CH₂⁷⁺ as an isosceles triangle with an apex of 75°, lowest π state: a lower bound from the local energy of a combination of Slater functions

An electron moves around these fixed nuclei, with positions (x, y, z) in bohr:
  1: charge 6 at (−0.005, 0, 0)
  2: charge 1 at (0.55, 0.426, 0)
  3: charge 1 at (0.55, −0.426, 0)
E is the lowest level that is odd in z. In atomic units, without the constant repulsion between the nuclei, H = −∇²/2 + V, where V is the sum over the nuclei of −(charge)/(distance from the nucleus). The lowest such state is χ = z times a positive function, as it has no nodes beyond those that its symmetry forces. Since ∇²χ = 0, ∇²(χf) = χΔf, where Δf = ∇²f + 2∇χ·∇f/χ.
A variational calculation with many Gaussians gives E ≈ −6.704 (computed). The task is to prove a lower bound without a basis set.

Terms that are alike share a coefficient, and are written as sums:
  Σ is over all the nuclei
  Σ_A is over nucleus 1
  Σ_B is over nuclei 2 and 3
  Σ_K is over the pairs (1, 2) and (1, 3), 0.70 apart
  Σ_L is over the pair (2, 3), 0.85 apart
Inside a sum, a is the electron's distance from the first nucleus and b from the second. So |∇a| = 1 and Δa = 4/a, and c = ∇a·∇b is the cosine of the angle between the directions to the two nuclei. Also r² = x² + y² + z².

For a positive function P, which may have cusps but no kink across a surface, the local energy of φ = χP is
  W = Hφ/φ = V − ΔP/(2P).
For any state ψ of this symmetry, integration by parts gives ⟨ψ|H − W|ψ⟩ = ∫|∇ψ − ψ∇φ/φ|²/2 ≥ 0, so E ≥ inf W (Barta's inequality). If P is a linear combination of fixed functions, W ≥ a given bound is one linear constraint on the coefficients for each point, so the best bound comes from linear programs, and needs no integrals. Only a few constraints are active. Adding a multiple of f to P changes W at the rate ((V − W)f − Δf/2)/P. The sum of these rates, weighted by the active constraints' Lagrange multipliers, is the rate at which the best bound starts to change, so it gives the coefficient's sign. The exception is an f that outgrows P far away, as a negative coefficient would then make P negative. Limits are for ε → 0⁺. Where W diverges, the constraint is that its leading coefficient is not negative, and the rates are those of that coefficient. The rates use the printed coefficients. Multipliers and optimized values are only computed. The multipliers add up to 1, apart from those where W diverges, and negligible ones are left out. “Proved” means that P > 0 and W ≥ the bound were verified for all configurations by interval arithmetic on boxes, with 1/r as a coordinate far away, and with each pole bounded through its coefficient. Proved bounds are rounded down, and the gaps and their percentages come from the bounds and E as printed.

Far away, W tends to −k²/2 if P falls off as exp(−kr), so the bound can only approach E if k ≤ √(−2E) ≈ 3.66. Start with equal orbitals on all the nuclei, P = Σ(exp(−3.4a)). At a nucleus, W has a pole with coefficient 6.8/P minus the charge. For one nucleus of each kind:
  nucleus 1: P ≈ 1.185, coefficient −0.262
  nucleus 2: P ≈ 1.148, coefficient 4.923
A negative pole leaves W unbounded below, so this gives no bound.

Each new term comes from a scan of simple ones, with exponents and constants sized from the variational calculation. Every candidate in turn is added, with all the coefficients roughly optimized, and is set aside if that fails or makes them very large. One of the rest is picked by how close its bound comes to the computed E, with a penalty for a long formula. The other candidates shown are sampled afterwards, favouring those that gain, but leaving out any that beat it or nearly tie. Pairs of the candidates shown are tried too, though some may be skipped. A pair is kept only if it looks clearly better than those tried that include the term picked and have no tiny coefficient. The search also tries dropping a term that it added earlier. These tries are reported only when they are adopted.

Round 1. About 80 candidates are tried for a term βf, including these:
  f = Σ_L(exp(−3.4b)/(2 + a) + exp(−3.4a)/(2 + b)), Δf = Σ_L((−13.6/(a(2 + b)) + 11.56/(2 + b) − 4/(b(2 + b)²) + 6.8c/(2 + b)² + 2/(2 + b)³) exp(−3.4a) + (−13.6/(b(2 + a)) + 11.56/(2 + a) − 4/(a(2 + a)²) + 6.8c/(2 + a)² + 2/(2 + a)³) exp(−3.4b)).
  f = Σ_A(a³ exp(−3.4a)), Δf = Σ_A((18a − 34a² + 11.56a³) exp(−3.4a)). It outgrows P far away, so β ≥ 0.
  f = Σ_K(b² exp(−3.4a)), Δf = Σ_K((10 − 13.6b²/a + 11.56b² − 13.6bc) exp(−3.4a)). It outgrows P far away, so β ≥ 0.
  f = Σ_L((a + b) exp(−1.7a − 1.7b)), Δf = Σ_L((4/a − 6.8(a + b)/a + 4/b − 6.8(a + b)/b − 6.8(1 + c) + 5.78(1 + c)(a + b)) exp(−1.7a − 1.7b)). It outgrows P far away, so β ≥ 0.
  f = Σ_A(exp(−6a)), Δf = Σ_A((36 − 24/a) exp(−6a)).
  f = Σ_K(exp(−3.4a)/(2 + b)), Δf = Σ_K((−13.6/(a(2 + b)) + 11.56/(2 + b) − 4/(b(2 + b)²) + 6.8c/(2 + b)² + 2/(2 + b)³) exp(−3.4a)).
  f = x exp(−6√(0.5 + r²)), Δf = (36r²x/(0.5 + r²) + 6r²x/((0.5 + r²)√(0.5 + r²)) − 42x/√(0.5 + r²)) exp(−6√(0.5 + r²)).
With all the coefficients optimized again:
  f | best β | bound
  Σ_L(exp(−3.4b)/(2 + a) + exp(−3.4a)/(2 + b)) | −1.5 | −10.7
  Σ_A(a³ exp(−3.4a)) | no bound
  Σ_K(b² exp(−3.4a)) | 0.41 | −16.7
  Σ_L((a + b) exp(−1.7a − 1.7b)) | no bound
  Σ_A(exp(−6a)) | 3.2 | −9.0
  Σ_K(exp(−3.4a)/(2 + b)) | 14 | −7.3
  x exp(−6√(0.5 + r²)) | no bound
Keep Σ_K(exp(−3.4a)/(2 + b)), so that P = Σ(exp(−3.4a)) + β Σ_K(exp(−3.4a)/(2 + b)).
With β = 14, E ≥ −7.28 is proved, which leaves a gap of 0.58 to the computed E.
At the optimum, the active constraint is:
  (1) (0.5, 0, 0.6), 0.74 from nuclei 2 and 3: multiplier 1

Round 2. About 80 candidates are tried for a term γf, including these:
  f = Σ_L(b exp(−3.4a) + a exp(−3.4b)), Δf = Σ_L((4/b − 13.6b/a + 11.56b − 6.8c) exp(−3.4a) + (4/a − 13.6a/b + 11.56a − 6.8c) exp(−3.4b)). It outgrows P far away, so γ ≥ 0.
  f = Σ_K(exp(−2.72a − 0.68b)), Δf = Σ_K((−10.88/a − 2.72/b + 0.4624(17 + 8c)) exp(−2.72a − 0.68b)).
  f = Σ_L((a − b) exp(−3.4a) + (b − a) exp(−3.4b)), Δf = Σ_L((4/a − 13.6(a − b)/a − 4/b + 6.8(c − 1) + 11.56(a − b)) exp(−3.4a) + (−4/a + 4/b − 13.6(b − a)/b + 6.8(c − 1) + 11.56(b − a)) exp(−3.4b)).
  f = Σ_K(a² exp(−3.4b)), Δf = Σ_K((10 − 13.6a²/b + 11.56a² − 13.6ac) exp(−3.4b)). It outgrows P far away, so γ ≥ 0.
  f = Σ_B(a² exp(−10a)), Δf = Σ_B((10 − 80a + 100a²) exp(−10a)).
  f = Σ_K(b² exp(−3.4a)). It outgrows P far away, so γ ≥ 0.
  f = Σ_K((a − b)² exp(−1.7a − 1.7b)), Δf = Σ_K((8(a − b)/a − 6.8(a − b)²/a − 8(a − b)/b − 6.8(a − b)²/b + 4(1 − c) + 5.78(1 + c)(a − b)²) exp(−1.7a − 1.7b)).
With all the coefficients optimized again:
  f | rate at (1) | best γ | bound
  Σ_L(b exp(−3.4a) + a exp(−3.4b)) | −0.23 | no gain (meaning under about 1% of what is left to gain)
  Σ_K(exp(−2.72a − 0.68b)) | 0.10 | 7.2 | −6.93
  Σ_L((a − b) exp(−3.4a) + (b − a) exp(−3.4b)) | 0.39 | 0.62 | −7.10
  Σ_K(a² exp(−3.4b)) | −0.29 | no gain
  Σ_B(a² exp(−10a)) | −0.0058 | −11 | −7.21
  Σ_K(b² exp(−3.4a)) | −0.33 | no gain
  Σ_K((a − b)² exp(−1.7a − 1.7b)) | −0.13 | −3.0 | −7.04
Keep Σ_K(exp(−2.72a − 0.68b)), so that P = Σ(exp(−3.4a)) + β Σ_K(exp(−3.4a)/(2 + b)) + γ Σ_K(exp(−2.72a − 0.68b)).
With γ = 7 and β = 15, E ≥ −6.94 is proved, which leaves a gap of 0.24.
At the optimum, the active constraint is:
  (1) (0.6, 0, 0.5), 0.66 from nuclei 2 and 3: multiplier 1

Round 3. So far k = 3.4. Try other values in P = Σ(exp(−ka)) + β Σ_K(exp(−ka)/(2 + b)) + γ Σ_K(exp(−0.8ka − 0.2kb)), optimizing the coefficients for each:
  k = 2.6: no bound
  k = 2.9: no bound
  k = 3.1: −7.199
  k = 3.4: −6.930
  k = 3.6: −7.075
So k stays at 3.4.

Round 4. About 80 candidates are tried for a term δf, including these:
  f = Σ_B(a³ exp(−3.4a)), Δf = Σ_B((18a − 34a² + 11.56a³) exp(−3.4a)). It outgrows P far away, so δ ≥ 0.
  f = Σ_L(ab exp(−3a − 3b)), Δf = Σ_L((4a/b + 4b/a − 6a(3 + c) − 6b(3 + c) + 2c + 18ab(1 + c)) exp(−3a − 3b)).
  f = Σ_L((a² − b²) exp(−6a) + (b² − a²) exp(−6b)), Δf = Σ_L((−48a + 24b²/a + 36a² − 36b² + 24bc) exp(−6a) + (24a²/b − 48b − 36a² + 24ac + 36b²) exp(−6b)).
  f = Σ_L(exp(−1.7a − 1.7b)), Δf = Σ_L((−6.8/a − 6.8/b + 5.78(1 + c)) exp(−1.7a − 1.7b)).
  f = x² exp(−3.4√(0.5 + r²))/(0.5 + r²), Δf = (2/(0.5 + r²) − 30.6x²/((0.5 + r²)√(0.5 + r²)) − 18x²/(0.5 + r²)² + 11.56r²x²/(0.5 + r²)² + 17r²x²/((0.5 + r²)²√(0.5 + r²)) + 8r²x²/(0.5 + r²)³) exp(−3.4√(0.5 + r²)).
  f = Σ_L(exp(−3.4b)/(0.5 + a) + exp(−3.4a)/(0.5 + b)), Δf = Σ_L((−13.6/(a(0.5 + b)) + 11.56/(0.5 + b) − 4/(b(0.5 + b)²) + 6.8c/(0.5 + b)² + 2/(0.5 + b)³) exp(−3.4a) + (−13.6/(b(0.5 + a)) + 11.56/(0.5 + a) − 4/(a(0.5 + a)²) + 6.8c/(0.5 + a)² + 2/(0.5 + a)³) exp(−3.4b)).
  f = x exp(−6√(0.5 + r²)).
The rates are left out, because not all their weighted sums are reliable.
With all the coefficients optimized again:
  f | best δ | bound
  Σ_B(a³ exp(−3.4a)) | no gain
  Σ_L(ab exp(−3a − 3b)) | 22 | −6.875
  Σ_L((a² − b²) exp(−6a) + (b² − a²) exp(−6b)) | 0.59 | −6.903
  Σ_L(exp(−1.7a − 1.7b)) | 8.4 | −6.880
  x² exp(−3.4√(0.5 + r²))/(0.5 + r²) | 4.5 | −6.872
  Σ_L(exp(−3.4b)/(0.5 + a) + exp(−3.4a)/(0.5 + b)) | 1.7 | −6.917
  x exp(−6√(0.5 + r²)) | −4.9 | −6.927
Keep x² exp(−3.4√(0.5 + r²))/(0.5 + r²), so that P = Σ(exp(−3.4a)) + β Σ_K(exp(−3.4a)/(2 + b)) + γ Σ_K(exp(−2.72a − 0.68b)) + δx² exp(−3.4√(0.5 + r²))/(0.5 + r²).
With δ = 5, γ = 13 and β = 26, E ≥ −6.874 is proved, which leaves a gap of 0.17.
At the optimum, the active constraints are:
  (1) (0, 0, 0.7), 0.70 from nucleus 1: multiplier 0.64
  (2) (0.7, 0, 0.3), 0.54 from nuclei 2 and 3: multiplier 0.21
  (3) (−0.3, 0, 0), 0.30 from nucleus 1: multiplier 0.15

Round 5. About 80 candidates are tried for a term ηf, including these:
  f = Σ_K(exp(−5a − 5b)), Δf = Σ_K((−20/a − 20/b + 50 + 50c) exp(−5a − 5b)).
  f = Σ_K(ab exp(−3a − 3b)), Δf = Σ_K((4a/b + 4b/a − 6a(3 + c) − 6b(3 + c) + 2c + 18ab(1 + c)) exp(−3a − 3b)).
  f = Σ_K((b − a) exp(−3.4b)), Δf = Σ_K((−4/a + 4/b − 13.6(b − a)/b + 6.8(c − 1) + 11.56(b − a)) exp(−3.4b)).
  f = Σ_K(a exp(−3.4b)), Δf = Σ_K((4/a − 13.6a/b + 11.56a − 6.8c) exp(−3.4b)). It outgrows P far away, so η ≥ 0.
With all the coefficients optimized again:
  f | rates at (1), (2), (3) | weighted sum | best η | bound
  Σ_K(exp(−5a − 5b)) | −0.0025, −0.0068, −0.0056 | −0.0039 | −6.3 | −6.848
  Σ_K(ab exp(−3a − 3b)) | 0.0021, 0.014, −0.0093 | 0.0029 | 21 | −6.844
  Σ_K((b − a) exp(−3.4b)) | 0.020, 0.019, −0.026 | 0.013 | 0.54 | −6.867
  Σ_K(a exp(−3.4b)) | −0.043, 0.046, −0.048 | −0.025 | no gain
Keep Σ_K(ab exp(−3a − 3b)), so that P = Σ(exp(−3.4a)) + β Σ_K(exp(−3.4a)/(2 + b)) + γ Σ_K(exp(−2.72a − 0.68b)) + δx² exp(−3.4√(0.5 + r²))/(0.5 + r²) + η Σ_K(ab exp(−3a − 3b)).
With η = 20, δ = 3, γ = 15 and β = 39.7, E ≥ −6.846 is proved, which leaves a gap of 0.14.
At the optimum, the active constraints are:
  (1) (0.1, 0, 0.9), 0.91 from nucleus 1: multiplier 0.66
  (2) (−0.4, 0, 0), 0.40 from nucleus 1: multiplier 0.25
  (3) (0.8, 0, 0), 0.49 from nuclei 2 and 3: multiplier 0.09

Round 6. About 80 candidates are tried for a term ζf, including these:
  f = x² exp(−3.4√(1 + r²))/(1 + r²), Δf = (2/(1 + r²) − 30.6x²/((1 + r²)√(1 + r²)) − 18x²/(1 + r²)² + 11.56r²x²/(1 + r²)² + 17r²x²/((1 + r²)²√(1 + r²)) + 8r²x²/(1 + r²)³) exp(−3.4√(1 + r²)).
  f = Σ_K(b exp(−3.4a)), Δf = Σ_K((4/b − 13.6b/a + 11.56b − 6.8c) exp(−3.4a)). It outgrows P far away, so ζ ≥ 0.
  f = Σ_K(a² exp(−3.4b)). It outgrows P far away, so ζ ≥ 0.
  f = Σ_B(exp(−3.4a)/(2 + a)), Δf = Σ_B((−13.6/(a(2 + a)) + 11.56/(2 + a) − 4/(a(2 + a)²) + 6.8/(2 + a)² + 2/(2 + a)³) exp(−3.4a)).
  f = Σ_L((a + b)² exp(−1.7a − 1.7b)), Δf = Σ_L((8(a + b)/a − 6.8(a + b)²/a + 8(a + b)/b − 6.8(a + b)²/b + 4(1 + c) − 13.6(1 + c)(a + b) + 5.78(1 + c)(a + b)²) exp(−1.7a − 1.7b)). It outgrows P far away, so ζ ≥ 0.
One more from the sample is left out, because its weighted sum of rates is unreliable.
With all the coefficients optimized again:
  f | rates at (1), (2), (3) | weighted sum | best ζ | bound
  x² exp(−3.4√(1 + r²))/(1 + r²) | −0.0020, 0.00088, 0.0052 | −0.00063 | −9.3 | −6.839
  Σ_K(b exp(−3.4a)) | 0.032, 0.10, −0.081 | 0.039 | 0.91 | −6.807
  Σ_K(a² exp(−3.4b)) | −0.023, −0.019, −0.0052 | −0.020 | no gain
  Σ_B(exp(−3.4a)/(2 + a)) | −0.011, −0.015, 0.097 | −0.0023 | −1.1 | −6.840
  Σ_L((a + b)² exp(−1.7a − 1.7b)) | 0.042, −0.076, −0.22 | −0.011 | no gain
Keep Σ_K(b exp(−3.4a)), so that P = Σ(exp(−3.4a)) + β Σ_K(exp(−3.4a)/(2 + b)) + γ Σ_K(exp(−2.72a − 0.68b)) + δx² exp(−3.4√(0.5 + r²))/(0.5 + r²) + η Σ_K(ab exp(−3a − 3b)) + ζ Σ_K(b exp(−3.4a)).
With ζ = 0.9, η = 20, δ = 3, γ = 10 and β = 25.5, E ≥ −6.81 is proved, which leaves a gap of 0.11.

In all, P = Σ(exp(−3.4a)) + 25.5 Σ_K(exp(−3.4a)/(2 + b)) + 10 Σ_K(exp(−2.72a − 0.68b)) + 3x² exp(−3.4√(0.5 + r²))/(0.5 + r²) + 20 Σ_K(ab exp(−3a − 3b)) + 0.9 Σ_K(b exp(−3.4a))
gives E ≥ −6.81. The gap is 1.6% of the binding energy, −E.